Bottom of the lowest band, from local energies, in a one-dimensional lattice with a centre of inversion

A particle in the infinite continuum has H = −∇² + V, where

V = 1.5 C₁ − 1.5 C₂
C₁ = cos 2x
C₂ = cos 3x

Here x is the position times the lattice's wave number b, and energies are in units of ħ²b²/2m. Bound the least energy E₀, which is measured from V's mean.

Bounds are rounded outwards (lower ones down, upper ones up). Percentages come from the printed numbers.

Term by term V ≥ −(1.5×1 + 1.5×1) = −3, and subdividing the cell proves V ≥ v = −2.46. To improve on E₀ ≥ −2.46, write H = (∇ + ∇S)†·(∇ + ∇S) + ε, with S real and periodic. Here ε = V + ∇²S − |∇S|² is the local energy of exp(−S). The first term is nonnegative and annihilates exp(−S), so min ε ≤ E₀ ≤ max ε (Barta).

Build S from C₁ and C₂. Each symmetrized wave C below has −∇²C = tC, so its coefficient in ∇Cᵢ·∇Cⱼ is that in CᵢCⱼ times (tᵢ + tⱼ − t)/2.

wave | t | size at most
C₁ | 4 | 1
C₂ | 9 | 1
C₃ = cos x | 1 | 1
C₄ = cos 4x | 16 | 1
C₅ = cos 5x | 25 | 1
C₆ = cos 6x | 36 | 1

C₁² = 1/2 + (1/2) C₄, so |∇C₁|² = 2 − 2 C₄
C₁C₂ = (1/2) C₃ + (1/2) C₅, so ∇C₁·∇C₂ = 3 C₃ − 3 C₅
C₂² = 1/2 + (1/2) C₆, so |∇C₂|² = 9/2 − (9/2) C₆

For S = s₁C₁ + s₂C₂, ε has mean −2 s₁² − 4.5 s₂², and its terms include C₁ times 1.5 − 4 s₁ and C₂ times −1.5 − 9 s₂.

The coefficients 0.375 and −1/6 would make ∇²S cancel V. Tuned for a term-by-term estimate, S = 0.26 C₁ − 0.16 C₂ gives
ε = −0.2504 + 0.46 C₁ − 0.06 C₂ + 0.2496 C₃ + 0.1352 C₄ − 0.2496 C₅ + 0.1152 C₆.
The waves add up to at most 1.2696 in size, so E₀ ≥ −1.520.

Tuned for the true minimum, S = 0.23 C₁ − 0.14 C₂ gives
ε = −0.194 + 0.58 C₁ − 0.24 C₂ + 0.1932 C₃ + 0.1058 C₄ − 0.1932 C₅ + 0.0882 C₆.
At x = π/2, ε ≈ −0.756, and subdivision proves −0.757 ≤ ε ≤ 0.83 everywhere.

Since min ε is concave in S, it can be maximized numerically, and then proved by subdivision. The listed waves join S in order of their terms' sizes in the last ε above. The shortfall is measured from the upper end of −0.41398 ≤ E₀ ≤ −0.41397, which Ritz's method and a Schur complement give in 57 fully symmetric functions (the ground state is positive, so it has that symmetry).

waves in S | rounded coefficients of C₁, C₂ | E₀ ≥ | relative shortfall | time
C₁ and C₂ | 0.24, −0.14 | −0.750 | 81% | 7 ms
+ C₃, C₅ | 0.34, −0.14 | −0.487 | 18% | 7 ms
+ C₄, C₆ | 0.37, −0.13 | −0.458 | 11% | 23 ms
+ 6 more from the previous row's ε | 0.38, −0.14 | −0.4151 | 0.27% | 38 ms

Add one wave to C₁ and C₂ and optimize again. C₃ with a rounded coefficient of 0.30 gives E₀ ≥ −0.623 (removing 38% of the shortfall), C₄ with 0.0090 gives −0.738 (3.6%), C₅ with −0.012 gives −0.617 (40%) and C₆ with 0.0025 gives −0.727 (6.8%).

Second-order perturbation theory gives −1.5²×(1/2)/4 − 1.5²×(1/2)/9 ≈ −0.4063, which is provably too high, by about 1.9% of |E₀|.